Order of two Bloch levels at Z in an orthorhombic lattice with space group Pban

A particle in the infinite continuum has H = −∇² + V, with

V = −0.8 C₁ + C₂ + 0.8 C₃
C₁ = sin x sin y
C₂ = sin x sin y cos z
C₃ = sin 2x cos y sin z

The coordinates are the phases bᵢ·r of the cell's reciprocal basis, so ∇² = ∂x² + 1.5∂y² + 0.5∂z², with energies in units of ħ²b₁²/2m. Reciprocal vectors G = (h, j, l) have integer entries, and |G|² = h² + 1.5j² + 0.5l².

At Bloch vector k = (0, 0, 1/2), sector A is even under (x, y, z) → (−x, y + π, z), (x + π, y + π, −z) and (x + π, −y, z). Sector B is even under (−x, y + π, z) and (x + π, −y, z), and odd under (−x + π, y, −z). Bound their lowest levels, E_A and E_B, and Δ = E_B − E_A.

Bounds are rounded outwards (lower ones down, upper ones up), and each term in a sum's upper bound is rounded up. Percentages, and bounds on Δ for this V, come from the printed numbers.

Term by term V ≥ −(0.8×1 + 1×1 + 0.8×1) = −2.6, and subdividing the cell proves V ≥ v = −1.81.

Sector A has symmetrized waves of kinetic energy 0.125, 1.125, 2.625, …, of which five are needed.

function | kinetic energy t | mean square
f₁ = cos(z/2) | 0.125 | 1/2
f₂ = sin x sin y cos(z/2) | 2.625 | 1/8
f₃ = sin x sin y cos(3z/2) | 3.625 | 1/8
f₄ = sin 2x cos y sin(z/2) | 5.625 | 1/8
f₅ = sin 2x cos y sin(3z/2) | 6.625 | 1/8

C₁f₁ = f₂
C₂f₁ = (1/2) f₂ + (1/2) f₃
C₃f₁ = (1/2) f₄ + (1/2) f₅
Vf₁ = −0.3 f₂ + 0.5 f₃ + 0.4 f₄ + 0.4 f₅

So f₁ has energy θ = 0.125, and squared couplings (after normalization) w₂ = 0.3²/4 = 0.0225, w₃ = 0.5²/4 = 0.0625, w₄ = 0.4²/4 = 0.04 and w₅ = 0.4²/4 = 0.04. Orthogonal to f₁, H ≥ t + v ≥ 1.125 − 1.81 = −0.685. By the Schur complement, any E below −0.685 with Σ w/(t + v − E) ≤ θ − E is a lower bound. At E = −0.69 the sum is 0.0225/1.505 + 0.0625/2.505 + 0.04/4.505 + 0.04/5.505 ≤ 0.015 + 0.025 + 0.009 + 0.008 = 0.057, and θ − E = 0.815, so E_A ≥ −0.69. Temple's inequality gives nothing from f₁, since −0.685, the bound on the sector's second level, doesn't exceed θ. V averages 0 in f₃, so f₁ + u f₃ has energy (0.125 + 0.25 u + 0.90625 u²)/(1 + 0.25 u²), and u = −0.14 gives E_A ≤ 0.11.

Sector B starts at t = 0.125, 1.125, 2.625, …, of which five are needed.

function | t | mean square
g₁ = sin(z/2) | 0.125 | 1/2
g₂ = sin x sin y sin(z/2) | 2.625 | 1/8
g₃ = sin x sin y sin(3z/2) | 3.625 | 1/8
g₄ = sin 2x cos y cos(z/2) | 5.625 | 1/8
g₅ = sin 2x cos y cos(3z/2) | 6.625 | 1/8

C₁g₁ = g₂
C₂g₁ = −(1/2) g₂ + (1/2) g₃
C₃g₁ = (1/2) g₄ − (1/2) g₅
Vg₁ = −1.3 g₂ + 0.5 g₃ + 0.4 g₄ − 0.4 g₅

Here θ = 0.125, and w₂ = 1.3²/4 = 0.4225, w₃ = 0.5²/4 = 0.0625, w₄ = 0.4²/4 = 0.04 and w₅ = 0.4²/4 = 0.04. E must stay below 1.125 − 1.81 = −0.685. At E = −0.69 the sum is 0.4225/1.505 + 0.0625/2.505 + 0.04/4.505 + 0.04/5.505 ≤ 0.281 + 0.025 + 0.009 + 0.008 = 0.323, and θ − E = 0.815, so E_B ≥ −0.69. Temple fails, as −0.685 ≤ θ. V averages 0 in g₂, so g₁ + u g₂ has energy (0.125 − 0.65 u + 0.65625 u²)/(1 + 0.25 u²), and u = 0.49 gives E_B ≤ −0.03.

So far −0.8 ≤ Δ ≤ 0.66, which leaves the order open. Now let P project on a sector's n functions of least kinetic energy, listed above or not. Ritz's upper bound ignores the rest. Schur's lower bound keeps the couplings to them, but lowers V to −1.81 among them. Aronszajn's lowers W = V + 1.81 ≥ 0 to WP(PWP)⁻¹PW, and also bounds the second level, which Temple's inequality needs.

sector | n | Ritz (upper) | Schur | Aronszajn | Temple | (upper − best lower)/splitting | time
A | 1 | 0.13 | −0.69 | −0.69 | no bound | 518% | 4 ms
A | 3 | 0.116 | 0.054 | 0.059 | −0.068 | 36% | 4 ms
A | 7 | 0.097 | 0.075 | 0.075 | −0.001 | 14% | 4 ms
A | 16 | 0.08191 | 0.08165 | 0.08165 | 0.07923 | 0.16% | 5 ms
A | 36 | 0.081715 | 0.081687 | 0.081688 | 0.081244 | 0.017% | 8 ms
A | 80 | 0.08169065 | 0.08169059 | 0.08169059 | 0.08168911 | 3.8×10⁻⁵% | 18 ms
B | 1 | 0.13 | −0.69 | −0.69 | no bound | 518% | 4 ms
B | 3 | −0.036 | −0.102 | −0.097 | −0.223 | 39% | 4 ms
B | 7 | −0.061 | −0.083 | −0.083 | −0.159 | 14% | 4 ms
B | 16 | −0.0754 | −0.0770 | −0.0769 | −0.0881 | 0.95% | 5 ms
B | 36 | −0.07658 | −0.07670 | −0.07670 | −0.07809 | 0.076% | 8 ms
B | 80 | −0.07668247 | −0.07668265 | −0.07668265 | −0.07668704 | 0.00011% | 19 ms

Hence −0.15837330 ≤ Δ ≤ −0.15837306, and B is lower. Among all the levels at this k (uncertified), E_A is band 2 and E_B is band 1.

First-order perturbation theory gives Δ = 0, missing the splitting. Second order gives 0.125 − 0.0225/2.5 − 0.0625/3.5 − 0.04/5.5 − 0.04/6.5 ≈ 0.084716 for A, which is provably too high, by about 1.9% of |Δ|. For B it gives 0.125 − 0.4225/2.5 − 0.0625/3.5 − 0.04/5.5 − 0.04/6.5 ≈ −0.075284, which is provably too high, by about 0.88% of |Δ|.

With λV in place of V, the two unrounded second-order sums predict Δ ≈ −0.16 λ².

λ | predicted | certified Δ
−1 | −0.160 | [−0.159, −0.158]
0.25 | −0.0100 | [−0.01000, −0.00999]
0.5 | −0.0400 | [−0.0400, −0.0399]
1 | −0.160 | [−0.159, −0.158]
2 | −0.640 | [−0.575, −0.574]
4 | −2.56 | [−1.34, −1.33]